Replacing the long-range repulsion in a C₁₁H₁₁ non-Kekulé triradical with one hexagon by a short-range lower bound

The molecule is C₁₁H₁₁, with the SMILES [CH2]C(=C)c1cc([CH2])cc([CH2])c1. Its 11 carbons, numbered in that order, have one π orbital each, and the 11 bonds are 1–2–3, 4–5–6–7, 8–9–10, 2–4, 4–11, 6–8 and 9–11. The Hamiltonian is H = −t Σ hᵢⱼ + U Σ nᵢ↑nᵢ↓ + Σ Vᵢⱼ(nᵢ − 1)(nⱼ − 1), where hᵢⱼ = Σσ (c†ᵢσ cⱼσ + h.c.) hops along a bond. Here t = 2.4 eV and U = 11.26 eV. The geometry is idealized as flat, with bonds of 1.4 Å, regular rings, radial bonds from the rings and 120° angles in the chains; 1–2–4–5 is trans. The last sum has each pair of atoms once. At r Å apart, Vᵢⱼ is Ohno's form U/√(1 + (Ur/14.4)²) rounded to 0.01 eV, which at the shortest distances gives 7.59 eV at 1.40 Å, 5.25 eV at 2.425 Å and 4.68 eV at 2.80 Å.

E₀ is the lowest energy of this finite Pariser–Parr–Pople model with 11 π electrons. How much of the repulsion can a short-range model keep, while staying below it as an operator?

Bounds are rounded outwards (lower ones down, upper ones up), and the uniform repulsion W is rounded down. Errors come from the printed numbers.

Up to one-body terms the repulsion is ½Σᵢⱼ Vᵢⱼnᵢnⱼ, with Vᵢᵢ = U. Some of its rows are:
atom 1: 11.26, 7.59, 5.25, 5.25, 3.67, 2.87, 2.31, 2.77, 3.28, 2.77, 4.68
atom 2: 7.59, 11.26, 7.59, 7.59, 5.25, 3.67, 2.87, 3.28, 3.67, 2.87, 5.25
atom 4: 5.25, 7.59, 5.25, 11.26, 7.59, 5.25, 3.67, 4.68, 5.25, 3.67, 7.59
atom 5: 3.67, 5.25, 4.68, 7.59, 11.26, 7.59, 5.25, 5.25, 4.68, 3.28, 5.25
atom 6: 2.87, 3.67, 3.28, 5.25, 7.59, 11.26, 7.59, 7.59, 5.25, 3.67, 4.68
atom 7: 2.31, 2.87, 2.77, 3.67, 5.25, 7.59, 11.26, 5.25, 3.67, 2.87, 3.28

Put xᵢ = nᵢ − 1, so that Σxᵢ = 0; all eigenvalues below are on such neutral vectors. If V − W is positive semidefinite on them, dropping ½x·(V − W)x can only lower the energy. This is Onsager's argument, and it leaves the repulsion W and a one-body potential. The simpler model's ground state, tried in the full H, also gives an upper bound. A uniform on-site W can be as large as V's least eigenvalue, 1.678 eV, whose charge pattern is (0.14, −0.35, 0.14, 0.51, −0.35, 0.34, −0.07, −0.28, 0.34, −0.07, −0.35). With W = 1.67 eV, the dropped term's mean in H's numerical ground state is spread over V's eigenvectors as follows.

eigenvalue v | ⟨x²⟩ along it | ½(v − 1.67)⟨x²⟩
1.678 | 0.7451 | 0.003
2.209 | 0.5784 | 0.156
2.475 | 0.5336 | 0.215
3.318 | 0.5014 | 0.413
4.726 | 0.2953 | 0.451
5.343 | 0.2685 | 0.493
6.157 | 0.2505 | 0.562
8.342 | 0.1607 | 0.536
13.062 | 0.1179 | 0.672
17.753 | 0.0535 | 0.430

A small semidefinite program then chooses, for each of three ranges, a W that is positive semidefinite on neutral vectors and makes that mean nearly least, and V − W ⪰ 0 is checked exactly after rounding. The table has one entry of each symmetry class where some W isn't 0.

atom or pair | V | W on-site | W up to one bond | W up to two bonds
1 | 11.26 | 5.02 | 5.04 | 5.33
2 | 11.26 | 0.15 | 4.36 | 5.13
4 | 11.26 | 0.75 | 3.86 | 5.58
5 | 11.26 | 2.74 | 4.22 | 5.55
6 | 11.26 | 0.14 | 4.43 | 6.03
7 | 11.26 | 5.71 | 5.10 | 8.17
8 | 11.26 | 3.53 | 4.92 | 6.39
1–2 | 7.59 | 0 | 1.49 | 1.89
2–4 | 7.59 | 0 | 1.17 | 2.44
4–5 | 7.59 | 0 | 1.17 | 2.16
5–6 | 7.59 | 0 | 1.48 | 2.51
6–7 | 7.59 | 0 | 1.66 | 3.74
6–8 | 7.59 | 0 | 1.58 | 2.64
1–3 | 5.25 | 0 | 0 | 0.35
1–4 | 5.25 | 0 | 0 | 0.73
2–5 | 5.25 | 0 | 0 | 0.44
4–6 | 5.25 | 0 | 0 | 0.22
5–7 | 5.25 | 0 | 0 | 1.52
5–8 | 5.25 | 0 | 0 | 0.71
5–11 | 5.25 | 0 | 0 | 0.54
6–9 | 5.25 | 0 | 0 | 0.20
7–8 | 5.25 | 0 | 0 | 1.50

Each interacting model's energy is certified by Barta's inequality in Lieb's cone of spin-reflection-positive states, in about 0.8 s. The best determinant found gives −20.863 eV, which is 0.996 eV above the last row's upper bound. Errors are measured from that bound, as shares of this correlation energy.

W | largest eigenvalue of V − W | dropped term's mean in H's state | Σ⟨nᵢ↑nᵢ↓⟩ in the simpler model | E₀ ≥ | E₀ ≤ | lower bound's error
none (Hartree) | 17.75 | 6.858 | degenerate | −30.282 | – | 846%
uniform on-site | 16.08 | 3.931 | 2.13 | −26.506 | −20.941 | 467%
on-site | 15.19 | 2.874 | 1.94 | −25.168 | −21.316 | 332%
up to one bond | 10.56 | 1.306 | 1.87 | −23.270 | −21.735 | 142%
up to two bonds | 7.25 | 0.600 | 1.80 | −22.492 | −21.822 | 64%
all of V | 0.00 | 0.000 | 1.75 | −21.860 | −21.859 | –

Cutting V off in the fluctuations x, while keeping the one-body potential, isn't safe. Taking U alone or U and the bonds' Vᵢⱼ as W leaves least eigenvalues of −9.58 and −10.93 eV in V − W, and gives energies of about −12.758 and −27.618 eV, the first of which is above E₀.